Density-matrix bounds for PbH₂ as its Pb–H bonds stretch, (6e, 6o)

The model geometry is C2v, with these bond lengths in Å: each Pb–H 1.85. Angle: H1–Pb–H2 90°. From there Pb–H1 and Pb–H2 are set to r = 1.6, 1.85, 2.2, 2.7, 3.1, 3.7 and 4.6 Å, the pieces moving rigidly. At each point H is the Coulomb Hamiltonian of 6 electrons in the 6 natural orbitals of a ¹A₁ CASSCF/def2-SVP (core potential on Pb) solution, with 9 inner orbitals (4 a₁, 1 a₂, 2 b₁, 2 b₂) kept full. This finite model is defined by its integrals in double precision, and its lower bounds say nothing about the continuum.

Orbitals at 1.85 Å (C2v labels; main atomic weights):
1 (a₁): σ(Pb–H); Pb 6s 60%, H 1s 32%
2 (b₂): σ(Pb–H); H 1s 59%, Pb 6p 40%
3 (a₁): nonbonding; Pb 6p 51%, Pb 6s 26%
4 (b₂): σ*(Pb–H); Pb 6p 56%, H 1s 41%
5 (a₁): σ*(Pb–H); H 1s 45%, Pb 6p 42%
6 (b₁): Pb 6pπ

E(r) is H's lowest singlet eigenvalue, in millihartree (mEh) from −192.944 hartree. The correlation energy will mean its depth below the restricted Hartree–Fock solution of H that is reached from Φ, the closed-shell determinant of these orbitals with most weight in that state. How do the lower bounds hold up along this path, and do MP2 or coupled cluster fall below them?

Energy bounds are rounded outwards (lower ones down, upper ones up), and MP2, CCSD and CCSD(T) energies towards E. The bounds' gaps, and the percentages that follow, come from the printed numbers.

⟨H⟩ is linear in the one- and two-electron density matrices (the moments), so its minimum under conditions that every state obeys is a lower bound, here certified in interval arithmetic. The minimizing moments are called the optimum. With annihilators a, occupations n = a†a and their total N, ⟨B†B⟩ ≥ 0 for any linear combination B of monomials aa (D), a†a† (Q) or a†a (G). For aaa (T1) or a†aa (T2), the three-electron terms cancel in ⟨B†B + BB†⟩ ≥ 0. The moments are spin-invariant, and obey the sum rules ⟨X(N − 6)⟩ = ⟨XS_z⟩ = 0 for X = 1 or a†a.

Full CI gives the trial state Ψ (¹A₁), which is numerically exact, so the gaps below are the lower bounds' own slack.
r | natural occupations | weight of Φ | correlation energy | E ≤
1.6 Å | 1.98 1.97 1.95 0.04 0.03 0.02 | 0.96 | 41.9 | −12.012
1.85 Å | 1.98 1.96 1.95 0.04 0.04 0.04 | 0.94 | 49.0 | −49.488
2.2 Å | 1.98 1.92 1.92 0.08 0.08 0.03 | 0.91 | 63.1 | −28.980
2.7 Å | 1.98 1.82 1.82 0.18 0.18 0.03 | 0.81 | 94.5 | 30.756
3.1 Å | 1.98 1.67 1.67 0.33 0.33 0.02 | 0.68 | 132 | 68.712
3.7 Å | 1.98 1.37 1.37 0.63 0.63 0.02 | 0.45 | 204 | 96.579
4.6 Å | 1.98 1.12 1.12 0.88 0.88 0.02 | 0.25 | 295 | 104.812

Lower bounds, with each gap as a share of the correlation energy:
r | DQ | DQG | DQG+T1 | DQG+T1+T2
1.6 Å | −40.9 (69%) | −14.08 (4.9%) | −12.370 (0.85%) | −12.020 (0.019%)
1.85 Å | −79.0 (60%) | −51.50 (4.1%) | −49.837 (0.71%) | −49.498 (0.020%)
2.2 Å | −61.7 (52%) | −31.15 (3.4%) | −29.362 (0.61%) | −28.995 (0.024%)
2.7 Å | −13.9 (47%) | 27.94 (3.0%) | 30.073 (0.72%) | 30.706 (0.053%)
3.1 Å | 1.3 (51%) | 64.61 (3.1%) | 67.755 (0.73%) | 68.588 (0.094%)
3.7 Å | −18.8 (57%) | 92.42 (2.0%) | 95.956 (0.31%) | 96.498 (0.040%)
4.6 Å | −34.3 (47%) | 103.226 (0.54%) | 104.753 (0.020%) | 104.796 (0.0054%)
mean seconds | 0.04 | 0.06 | 0.1 | 0.4

Next is the DQG optimum, uncertified. An eigenvalue is the least value of a condition's mean square over B with coefficients of norm 1 (– if above −10⁻⁵).
r | DQG gap | largest difference from Ψ's occupations | T1 eigenvalue | T2 eigenvalue | gap closed by T1
1.6 Å | 2.068 | 0.0042 | −0.0031 | −0.0046 | 83%
1.85 Å | 2.012 | 0.0042 | −0.0042 | −0.0065 | 83%
2.2 Å | 2.17 | 0.0052 | −0.0066 | −0.011 | 82%
2.7 Å | 2.816 | 0.0073 | −0.014 | −0.023 | 76%
3.1 Å | 4.102 | 0.016 | −0.028 | −0.045 | 77%
3.7 Å | 4.159 | 0.020 | −0.050 | −0.082 | 85%
4.6 Å | 1.586 | 0.029 | −0.066 | −0.11 | 96%

At 1.85 Å, Ψ has the leading weights |222000⟩ 0.943, |211110⟩ 0.012, |220002⟩ 0.0098 (digits are occupations of that point's natural orbitals, in order). The DQG optimum violates T2, for example on orbitals 1 [σ(Pb–H)] and 4, 5 [σ*(Pb–H)]. Take B₁ = a†₅↓a₄↑a₁↓ and B₂ = a†₄↓a₅↑a₁↓ (braces are anticommutators).
rounded mean of | Ψ | DQG
{B₁†, B₁} = n₁↓n₄↑(1−n₅↓) + (1−n₁↓)(1−n₄↑)n₅↓ = n₅↓ + n₁↓n₄↑ − n₁↓n₅↓ − n₄↑n₅↓ | 0.0125 | 0.0157
{B₂†, B₂} = n₁↓(1−n₄↓)n₅↑ + (1−n₁↓)n₄↓(1−n₅↑) | 0.0085 | 0.0045
{B₁†, B₂} = −[n₁↓ + (1−n₁↓)]a†₄↑a†₄↓a₅↓a₅↑ = −a†₄↑a†₄↓a₅↓a₅↑ | −0.0101 | −0.0100
In the last column the cross term's size exceeds the Cauchy–Schwarz limit √(0.0157×0.0045) = 0.0084. For B = B₁ + 2B₂, ⟨B†B + BB†⟩ = 0.0157 + 4×0.0045 − 4×0.0100 = −0.0063, against 0.0061 in Ψ. Alone, this 2×2 block gives E ≥ −51.403, closing 4.8% of the gap.

That optimum also violates T1, for example on orbitals 1 [σ(Pb–H)], 3 [nonbonding], 4 [σ*(Pb–H)] and 6 [Pb 6pπ]. Take B₁ = a₆↑a₄↑a₁↑ and B₂ = a₆↑a₄↑a₃↑.
rounded mean of | Ψ | DQG
{B₁†, B₁} = n₁↑n₄↑n₆↑ + (1−n₁↑)(1−n₄↑)(1−n₆↑) = 1 − n₁↑ − n₄↑ − n₆↑ + n₁↑n₄↑ + n₁↑n₆↑ + n₄↑n₆↑ | 0.0033 | 0.0051
{B₂†, B₂} = n₃↑n₄↑n₆↑ + (1−n₃↑)(1−n₄↑)(1−n₆↑) | 0.0058 | 0.0032
{B₁†, B₂} = [n₄↑n₆↑ − (1−n₄↑)(1−n₆↑)]a†₁↑a₃↑ = −(1 − n₄↑ − n₆↑)a†₁↑a₃↑ | −0.0042 | −0.0060
In the last column the cross term's size exceeds the Cauchy–Schwarz limit √(0.0051×0.0032) = 0.0040. For B = B₁ + B₂, ⟨B†B + BB†⟩ = 0.0051 + 0.0032 − 2×0.0060 = −0.0037, against 0.0007 in Ψ. Alone, this 2×2 block gives E ≥ −51.404, closing 4.8% of the gap.

At 3.7 Å, where the DQG gap is largest in mEh, Ψ has the leading weights |222000⟩ 0.447, |211110⟩ 0.208, |220200⟩ 0.121. The DQG optimum violates T2, for example on orbitals 2 [σ(Pb–H)] and 4, 5 [σ*(Pb–H)]. Take B₁ = a†₅↓a₄↑a₂↑ and B₂ = a†₄↓a₅↑a₂↑.
rounded mean of | Ψ | DQG
{B₁†, B₁} = n₂↑n₄↑(1−n₅↓) + (1−n₂↑)(1−n₄↑)n₅↓ = n₅↓ + n₂↑n₄↑ − n₂↑n₅↓ − n₄↑n₅↓ | 0.244 | 0.225
{B₂†, B₂} = n₂↑(1−n₄↓)n₅↑ + (1−n₂↑)n₄↓(1−n₅↑) | 0.015 | −0.005
{B₁†, B₂} = −[n₂↑ + (1−n₂↑)]a†₄↑a†₄↓a₅↓a₅↑ = −a†₄↑a†₄↓a₅↓a₅↑ | −0.061 | −0.093
The last column's −0.005 for B₂ is already impossible, and the cross term makes it worse. For B = B₁ + 2B₂, ⟨B†B + BB†⟩ = 0.225 − 4×0.005 − 4×0.093 = −0.167, against 0.060 in Ψ. Alone, this 2×2 block gives E ≥ 92.83, closing 9.9% of the gap.

That optimum also violates T1, for example on orbitals 2, 3 [σ(Pb–H)] and 5 [σ*(Pb–H)]. Take B₁ = a₅↑a₃↓a₃↑ and B₂ = a₅↑a₂↓a₂↑.
rounded mean of | Ψ | DQG
{B₁†, B₁} = n₃↑n₃↓n₅↑ + (1−n₃↑)(1−n₃↓)(1−n₅↑) = 1 − n₃↑ − n₃↓ − n₅↑ + n₃↑n₃↓ + n₃↑n₅↑ + n₃↓n₅↑ | 0.244 | 0.232
{B₂†, B₂} = n₂↑n₂↓n₅↑ + (1−n₂↑)(1−n₂↓)(1−n₅↑) | 0.015 | 0.001
{B₁†, B₂} = [n₅↑ + (1−n₅↑)]a†₃↑a†₃↓a₂↓a₂↑ = a†₃↑a†₃↓a₂↓a₂↑ | 0.061 | 0.093
For B = B₁ − 2B₂, the last column gives ⟨B†B + BB†⟩ = 0.232 + 4×0.001 − 4×0.093 = −0.136, against 0.060 in Ψ. Alone, this 2×2 block gives E ≥ 92.77, closing 8.4% of the gap.

At 4.6 Å, Ψ has the leading weights |222000⟩ 0.254, |211110⟩ 0.243, |220200⟩ 0.176. The DQG optimum violates T2, for example on orbitals 3 [σ(Pb–H)] and 4, 5 [σ*(Pb–H)]. Take B₁ = a†₄↓a₅↑a₃↑ and B₂ = a†₅↓a₄↑a₃↑.
rounded mean of | Ψ | DQG
{B₁†, B₁} = n₃↑(1−n₄↓)n₅↑ + (1−n₃↑)n₄↓(1−n₅↑) = n₄↓ − n₃↑n₄↓ + n₃↑n₅↑ − n₄↓n₅↑ | 0.356 | 0.260
{B₂†, B₂} = n₃↑n₄↑(1−n₅↓) + (1−n₃↑)(1−n₄↑)n₅↓ | 0.000 | −0.007
{B₁†, B₂} = −[n₃↑ + (1−n₃↑)]a†₅↑a†₅↓a₄↓a₄↑ = −a†₅↑a†₅↓a₄↓a₄↑ | −0.012 | −0.115
The last column's −0.007 for B₂ is already impossible, and the cross term makes it worse. For B = B₁ + 2B₂, ⟨B†B + BB†⟩ = 0.260 − 4×0.007 − 4×0.115 = −0.228, against 0.308 in Ψ. Alone, this 2×2 block, the better of two tried, gives E ≥ 103.356, closing 8.2% of the gap.

MP2, CCSD (iterated from the CISD amplitudes) and CCSD(T) are floating-point values for the same H, on the restricted Hartree–Fock solution that Φ relaxes to. A value below a lower bound is marked with the first rung that shows it. A – means that the method was not run, the reference being too poor, or did not converge. Unmarked values lie above E.
r | HOMO–LUMO gap (hartree) | MP2 | CCSD | CCSD(T)
1.6 Å | 0.45 | 3.2 | −11.969 | −11.990
1.85 Å | 0.44 | −30.8 | −49.431 | −49.459
2.2 Å | 0.42 | −3.0 | −28.923 | −28.957
2.7 Å | 0.37 | 73.8 | 30.637 < DQG+T1+T2 | 30.598 < DQG+T1+T2
3.1 Å | 0.31 | 131.4 | 67.60 < DQG+T1 | 67.61 < DQG+T1
3.7 Å | 0.22 | 189.9 | 86.9 < DQG | 87.4 < DQG
4.6 Å | 0.14 | 201.0 | – | –
CCSD is below this H's exact energy at 2.7 Å, 3.1 Å and 3.7 Å, at 3.7 Å by at least 96.498 − 86.9 = 9.598 mEh (4.7% of the correlation energy). CCSD(T) is below this H's exact energy at 2.7 Å, 3.1 Å and 3.7 Å, at 3.7 Å by at least 96.498 − 87.4 = 9.098 mEh (4.5% of the correlation energy).

One point's lower bound and another's upper bound enclose E(4.6 Å) − E(1.85 Å), which the trial energies put at 154.3.
conditions | at least | at most | width over that
DQG | 103.226 − (−49.488) = 152.714 | 104.812 − (−51.50) = 156.312 | 2.3%
DQG+T1 | 104.753 − (−49.488) = 154.241 | 104.812 − (−49.837) = 154.649 | 0.26%
DQG+T1+T2 | 104.796 − (−49.488) = 154.284 | 104.812 − (−49.498) = 154.31 | 0.017%
DQG proves that 1.85 Å is the lowest of these points in this orbital space, whereas DQ cannot rule out 2.2 Å.